NH⁷⁺ at a bond length of 0.6: a lower bound from the local energy, built term by term

An electron moves around two fixed nuclei on the z axis: A, of charge 7, at z = −0.3, and B, of charge 1, at z = 0.3. Its distances are a from A and b from B. E is the ground-state energy. In atomic units, without the constant Coulomb energy between A and B,
  H = −∇²/2 + V, with V = −7/a − 1/b.
A large variational calculation gives E ≈ −26.1733 (computed), and the continuum starts at 0. The task is to prove a lower bound without a basis set.

Use the prolate spheroidal coordinates λ = 5(a + b)/3 and μ = 5(a − b)/3, and let p = λ² − μ², so that λ ≥ 1, −1 ≤ μ ≤ 1 and V = 20μ/p − 80λ/(3p). The lowest state is unique and has no nodes, so it is a function of λ and μ. With Δ = ∇²,
  |∇λ|² = 100(λ² − 1)/(9p), |∇μ|² = 100(1 − μ²)/(9p), ∇λ·∇μ = 0, Δλ = 200λ/(9p), Δμ = −200μ/(9p).

The local energy of φ = exp(−S) is
  W = Hφ/φ = V + ΔS/2 − |∇S|²/2.
For any state ψ of this form, integration by parts gives ⟨ψ|H − W|ψ⟩ = ∫|∇ψ − ψ∇φ/φ|²/2 ≥ 0, so E ≥ inf W (Barta's inequality). Here S must be finite inside the region. It may have cusps, but no kink across a surface, which would add a delta function to W. W is concave in the coefficients of S, so optimizing them is a convex problem with one constraint for each configuration, and only a few constraints are active. Adding a multiple of f to S changes W at the rate Δf/2 − ∇S·∇f. It can raise the best bound by at most its coefficient times the sum of these rates, weighted by the active constraints' Lagrange multipliers. Limits are for ε → 0⁺. Where W diverges, the constraint is that its leading coefficient is not negative, and the rates are those of that coefficient. The rates use the printed coefficients. Multipliers and optimized values are only computed. The multipliers add up to 1, apart from those where W diverges, and negligible ones are left out. “Proved” means that W ≥ the bound, with its denominators cleared, was verified rigorously for all configurations by Bernstein subdivision. Proved bounds are rounded down, and the gaps and their percentages come from the bounds and E as printed.

Start with S = αλ + βμ, for which
  W = −50α²(λ² − 1)/(9p) − 50β²(1 − μ²)/(9p) + 20(5α − 12)λ/(9p) + 20(9 − 5β)μ/(9p).
With β = 1.8 and α = 2.4, E ≥ −32 is proved, which leaves a gap of 5.8 to the computed E.
At the optimum, the active constraints are:
  (1) λ = 2, μ = 1 (on the axis, 0.30 from B): W = −50α²/9 + 200α/27 − 100β/27 − 100/9, multiplier 1
  (2) λ = 1, μ = ε − 1 (at A): εW → 50α/9 + 50β/9 − 70/3, multiplier 2.1
  (3) λ = 1 + ε, μ = 1 (at B): εW → 50α/9 − 50β/9 − 10/3, multiplier 1.4
Constraint (1) lies on μ = 1, where
  W = −50α²/9 + 20(9 − 5β)/(9(λ² − 1)) + 20(5α − 12)λ/(9(λ² − 1)).

Each new term comes from a scan of simple ones, with constants sized from the variational wave function. Every candidate in turn is added, with all the coefficients roughly optimized, and one is picked by how much of the gap it closes, with a penalty for a long Δf. The other candidates shown are sampled afterwards, favouring those that gain, but leaving out any that beat it or nearly tie. Pairs of the candidates shown are tried too, though some may be skipped. A pair is kept only if it looks clearly better than those tried that include the term picked and have no tiny coefficient. The search also tries dropping a term that it added earlier, or changing any constant in it. These tries are reported only when they are adopted.

Round 1. About 35 candidates are tried for a term γf, including these:
  f = μ²/λ, Δf = 200(1/λ − μ²/λ³ − 3μ²/λ)/(9p).
  f = 1/(2 + μ), Δf = (200μ/(2 + μ)² + 200(1 − μ²)/(2 + μ)³)/(9p).
  f = μ²/(5 + λ), Δf = (200(1 − 3μ²)/(5 + λ) − 200λμ²/(5 + λ)² + 200μ²(λ² − 1)/(5 + λ)³)/(9p).
  f = λ/(1 + λ), Δf = 200/(9(1 + λ)²(λ² − μ²)).
  f = 1/(1.5 − μ), Δf = (200(1 − μ²)/(1.5 − μ)³ − 200μ/(1.5 − μ)²)/(9p).
  f = ln(1 + λ + μ), Δf = (200(λ − μ)/(1 + λ + μ) + 100(μ² − λ²)/(1 + λ + μ)²)/(9p).
  f = ln(2 + μ²), Δf = (200(1 − 3μ²)/(2 + μ²) + 400(μ⁴ − μ²)/(2 + μ²)²)/(9p).
With all the coefficients optimized again:
  f | rates at (1), (2), (3) | weighted sum | best γ | bound
  μ²/λ | 2.5, −17, −17 | −57 | −0.19 | −27.38
  1/(2 + μ) | 0.41, −5.6, 0.62 | −10 | −0.62 | −27.89
  μ²/(5 + λ) | −0.63, −2.0, −2.0 | −7.6 | −0.90 | −26.77
  λ/(1 + λ) | −2.6, 1.4, 1.4 | 2.3 | no gain (meaning under about 1% of what is left to gain)
  1/(1.5 − μ) | −15, 0.89, −22 | −44 | −0.35 | −26.25
  ln(1 + λ + μ) | −6.1, 11, 0 | 17 | no gain
  ln(2 + μ²) | −2.5, −3.7, −3.7 | −15 | −0.41 | −26.48
Keep 1/(1.5 − μ), so that S = αλ + βμ + γ/(1.5 − μ).
With γ = −0.35, β = 2.141 and α = 2.123, E ≥ −26.255 is proved, which leaves a gap of 0.082.
At the optimum, the active constraints are:
  (1) λ = 1.26, μ = −0.5 (0.23 from A): multiplier 0.69
  (2) λ = 1.26, μ = −1 (on the axis, 0.078 from A): multiplier 0.31
Constraint (2) lies on μ = −1, where
  W = −50α²/9 + 4(25β + 4γ − 45)/(9(λ² − 1)) + 20(5α − 12)λ/(9(λ² − 1)).

Round 2. About 30 candidates are tried for a term δf, including these:
  f = λ², Δf = 200(3λ² − 1)/(9p). It makes ε²W → −200δ²/9 at λ = 1/ε + 1, μ = 0, so δ = 0.
  f = ln(0.5 + μ²), Δf = (200(1 − 3μ²)/(0.5 + μ²) + 400(μ⁴ − μ²)/(0.5 + μ²)²)/(9p).
  f = μ²/(5 + λ).
  f = μ³, Δf = 200(μ − 2μ³)/(3p).
  f = λ/(1 + λ).
One more from the sample is left out, because its weighted sum of rates is unreliable.
With all the coefficients optimized again:
  f | rates at (1), (2) | weighted sum | best δ | bound
  ln(0.5 + μ²) | 14, −25 | 1.9 | 0.0021 | −26.249
  μ²/(5 + λ) | 2.4, −6.0 | −0.20 | −0.022 | −26.248
  μ³ | −16, 57 | 6.6 | 0.00079 | −26.248
  λ/(1 + λ) | −0.40, −0.92 | −0.56 | −0.12 | −26.187
Keep λ/(1 + λ), so that S = αλ + βμ + γ/(1.5 − μ) + δλ/(1 + λ).
With δ = −0.116, γ = −0.35, β = 2.1387 and α = 2.1464, E ≥ −26.1878 is proved, which leaves a gap of 0.015.
At the optimum, the active constraints are:
  (1) λ = 1.45, μ = −1 (on the axis, 0.14 from A): multiplier 0.6
  (2) λ = 1, μ = −0.5 (between A and B, 0.15 from A): multiplier 0.37
  (3) λ = 1.45, μ = −0.5 (0.29 from A): multiplier 0.03
Constraint (2) lies on λ = 1, where
  W = 5(20α + 5δ − 48)/(9(1 − μ²)) + 20(9 − 5β)μ/(9(1 − μ²)) − 400γμ/(9(1 − μ²)(3 − 2μ)²) + 800γ/(9(3 − 2μ)³) − 50(β + 4γ/(3 − 2μ)²)²/9.

Round 3. About 25 candidates are tried for a term ηf, including these:
  f = μ/λ, Δf = −200(μ/λ³ + μ/λ)/(9p).
  f = 1/(3 − μ), Δf = (200(1 − μ²)/(3 − μ)³ − 200μ/(3 − μ)²)/(9p).
  f = μ²/λ.
  f = ln(0.5 + μ²).
  f = μ⁵, Δf = 1000(2μ³ − 3μ⁵)/(9p).
The rates are left out, because not all their weighted sums are reliable.
With all the coefficients optimized again:
  f | best η | bound
  μ/λ | no gain
  1/(3 − μ) | −0.44 | −26.1811
  μ²/λ | no gain
  ln(0.5 + μ²) | 0.0022 | −26.1834
  μ⁵ | 0.00021 | −26.1837
Keep 1/(3 − μ), so that S = αλ + βμ + γ/(1.5 − μ) + δλ/(1 + λ) + η/(3 − μ).
With η = −0.44, δ = −0.116, γ = −0.245, β = 2.1497 and α = 2.14602, E ≥ −26.1813 is proved, which leaves a gap of 0.0080.
At the optimum, the active constraints are:
  (1) λ = 1.45, μ = −1 (on the axis, 0.14 from A): multiplier 0.456
  (2) λ = 1, μ = −0.63 (between A and B, 0.11 from A): multiplier 0.29
  (3) λ = 1.45, μ = −0.64 (0.24 from A): multiplier 0.23
  (4) λ = 1, μ = 0.4 (between A and B, 0.18 from B): multiplier 0.02
  (5) λ = 1.5, μ = 0.4 (0.33 from B): multiplier 0.004

Round 4. About 20 candidates are tried for a term ζf, including these:
  f = μ²/(5 + λ).
  f = ln(0.5 + μ²).
  f = 1/(2 + μ).
  f = μ⁴, Δf = 400(3μ² − 5μ⁴)/(9p).
  f = 1/λ², Δf = 200(1/λ² − 3/λ⁴)/(9p).
  f = ln(0.2 + μ²), Δf = (200(1 − 3μ²)/(0.2 + μ²) + 400(μ⁴ − μ²)/(0.2 + μ²)²)/(9p).
With all the coefficients optimized again:
  f | rates at (1), (2), (3), (4), (5) | weighted sum | best ζ | bound
  μ²/(5 + λ) | −2.87, 4.02, 1.42, −1.70, −0.582 | 0.15 | no gain
  ln(0.5 + μ²) | −13.4, 17.3, 5.76, −23.1, −9.28 | −0.27 | no gain
  1/(2 + μ) | −10, 10, 3.6, 5.4, 2.2 | −0.72 | −0.00049 | −26.1808
  μ⁴ | −40, 38, 14, 4.0, 1.6 | −3.9 | −0.000079 | −26.1808
  1/λ² | 13, −37, 8.8, −26, 7.6 | −3.3 | −0.0021 | −26.1766
  ln(0.2 + μ²) | −17, 18, 5.8, −55, −22 | −2.4 | −0.00024 | −26.1807
Keep 1/λ², so that S = αλ + βμ + γ/(1.5 − μ) + δλ/(1 + λ) + η/(3 − μ) + ζ/λ².
With ζ = −0.002, η = −0.44, δ = −0.148, γ = −0.245, β = 2.14954 and α = 2.15032, E ≥ −26.1768 is proved, which leaves a gap of 0.0035.

In all, S = 2.15032λ + 2.14954μ − 0.245/(1.5 − μ) − 0.148λ/(1 + λ) − 0.44/(3 − μ) − 0.002/λ²
gives E ≥ −26.1768. The gap is 0.060% of the first one, and 0.013% of the binding energy. Optimized, all the terms give −26.1766, and leaving out one that was added earlier would give:
  without 1/(1.5 − μ): −26.294
  without λ/(1 + λ): −26.201
  without 1/(3 − μ): −26.1827